Two-sided bounds on the π ionization energies of 1H-azepine

1H-Azepine, C₆H₇N, is the planar ring NH–CH–CH–CH–CH–CH–CH, numbered 1 to 7 in that order. The ring atoms lie on a circle in the yz plane, with z pointing from its centre to N1 and numbers increasing from +z towards +y, and outside bonds are radial. Its bonds, and their symmetric copies, are N1–C2 = 1.39, C2–C3 = 1.35, C3–C4 = 1.48, C4–C5 = 1.35, N–H = 1.01 and C–H = 1.09 Å. Ĥ is the Coulomb Hamiltonian of 8 π electrons (42 more are frozen) in 7 orbitals: π₁² π₂² π₃² π₄² of Hartree–Fock (RHF) in cc-pVDZ, and the 3 virtual π combinations closest to the STO-3G space. Its rounded integrals define a finite-basis problem, not the continuum one. Energies are in eV, with totals counted from E(RHF) = −285.686 Eh. The Fock levels are π₁ −14.90 (53% on N1), π₂ −11.21 (32% each on C4 and C5), π₃ −10.48 (26% each on C3 and C6), π₄ −6.44 (20% on N1), π₅ 4.93 (21% each on C2 and C7), π₆ 9.92 (25% each on C2 and C7) and π₇ 11.45 (29% each on C4 and C5). Percentages are uncertified weights of orbitals on atoms and, below, of vectors in excitations i → a of the RHF determinant (only the largest are listed).

ψ is the lowest of 254 ¹A₁ states (in C₂v). Bound the vertical ionization energies I₁ ≤ I₂ ≤ …, counted within each symmetry, to ²B₁ and ²A₂ states of C₆H₇N⁺ in the same orbitals, with trial spaces of up to n + 1 holes and n particles (1h, 2h1p, …) and sharp floors under higher levels. Bounds are rounded outwards. Widths are taken from the printed bounds; other table entries, intermediate steps and diagnostics use unrounded values.

As exceptions, the intervals for I + ε and comparisons between bounds come from the printed numbers. In the tables, the Ritz value θ₁ is an upper bound, and so is rounded up.

A converged Temple bound fixes ψ's energy at −2.0915. Counted from there, Ritz values θ_j are upper bounds on I_j. Let W be the Gram matrix of their residuals, with W₁₁ = σ₁². Let β_m be level m + 1, rounded down after an untimed diagonalization and proved by a Cholesky factorization, so that I_(m+1) ≥ β_m. If θ_m < β_m, the eigenvalues of the m×m matrix θ_j δ_jk − W_jk/√((β_m − θ_j)(β_m − θ_k)) are lower bounds on I₁ to I_m (Lehmann; Temple for m = 1).

²B₁ has 392 states, beginning with 90% π₄ hole, 83% π₂ hole, 36% π₄² → π₆ and 61% π₁ hole, and β₁ = 10.94, β₂ = 12.59 and β₃ = 13.66. The bare π₄ hole has θ = 6.444 + 2.092, and 21% of its variance is from 2h1p terms; its largest part is 7.6% π₃ π₄² → π₅ π₆. At 3h2p, θ₁ = 6.789, θ₂ = 11.110, W₁₁ = 3.985, W₂₂ = 5.408 and |W₁₂| = 1.652. Temple gives I₁ ≥ 6.789 − 3.985/(10.94 − 6.789) ≈ 5.82. For m = 2 the diagonal is 6.789 − 3.985/5.801 = 6.10 and 11.110 − 5.408/1.480 = 7.46, and the coupling 1.652/√(5.801×1.480) = 0.564, so I₁ ≥ 5.89 and I₂ ≥ 7.66.
space | size | ms | θ₁ | σ₁ | I₁ ≥ (m = 1) | I₁ ≥ (m = 2) | I₁ ≥ (m = 3) | I₂ without β₁
1h | 3 | 2 | 8.54 | 6.18 | −7.36 | – | – | ≤ 13.31
2h1p | 25 | 1 | 8.10 | 5.47 | −2.42 | −106 | – | [1.64, 12.35]
3h2p | 123 | 2 | 6.79 | 2.00 | 5.82 | 5.89 | −27.40 | [7.66, 11.11]
4h3p | 269 | 7 | 6.73 | 1.42 | 6.25 | 6.35 | 6.42 | [10.26, 11.00]
5h4p | 367 | 12 | 6.681 | 0.299 | 6.659 | 6.665 | 6.667 | [10.907, 10.943]
6h5p | 389 | 16 | 6.6798 | 0.141 | 6.6751 | 6.6763 | 6.6769 | [10.9325, 10.9417]
At 6h5p, m = 3 is 1.6 times as tight as Temple. At 3h2p, m = 3 is 35 times looser than Temple.

²A₂ has 392 states, beginning with 63% π₄² → π₅, 70% π₃ hole, 39% π₂ π₄ → π₅ and 35% π₂ π₄ → π₅, and β₁ = 10.57, β₂ = 13.18 and β₃ = 15.38. The bare π₃ hole has θ = 10.476 + 2.092, and 18% of its variance is from 2h1p terms; its largest part is 15% π₂ π₃ π₄ → π₅ π₇. At 4h3p, Temple gives I₁ ≥ 9.698 − 1.378²/(10.57 − 9.698) ≈ 7.52.
space | size | ms | θ₁ | σ₁ | I₁ ≥ (m = 1) | I₁ ≥ (m = 2) | I₁ ≥ (m = 3) | I₂ without β₁
1h | 1 | 1 | 12.57 | 6.08 | – | – | – | –
2h1p | 27 | 2 | 11.15 | 5.34 | – | −11.78 | −32.30 | [2.73, 11.93]
3h2p | 121 | 2 | 10.21 | 3.64 | −26.47 | 4.54 | 1.54 | [8.88, 10.80]
4h3p | 271 | 7 | 9.70 | 1.38 | 7.52 | 9.10 | 9.34 | [10.29, 10.62]
5h4p | 365 | 14 | 9.659 | 0.586 | 9.281 | 9.560 | 9.598 | [10.562, 10.580]
6h5p | 391 | 13 | 9.6516 | 0.0939 | 9.6419 | 9.6490 | 9.6499 | [10.5768, 10.5781]
At 3h2p, m = 2 is 6.5 times as tight as Temple.

The best bounds, including those from β, compare with Koopmans' theorem (ε is the Fock level, as rounded) as follows, for the distinct tabulated levels enclosed to within 2 eV:
state | largest part | I | width/I | Koopmans' −ε | I + ε
1 ²B₁ | 90% π₄ hole | [6.6769, 6.6798] | 0.043% | 6.44 | [0.2369, 0.2398]
1 ²A₂ | 63% π₄² → π₅ | [9.6499, 9.6516] | 0.018% | – | –
2 ²A₂ | 70% π₃ hole | [10.5768, 10.5781] | 0.012% | 10.48 | [0.0968, 0.0981]
2 ²B₁ | 83% π₂ hole | [10.94, 10.9417] | 0.016% | 11.21 | [−0.2700, −0.2683]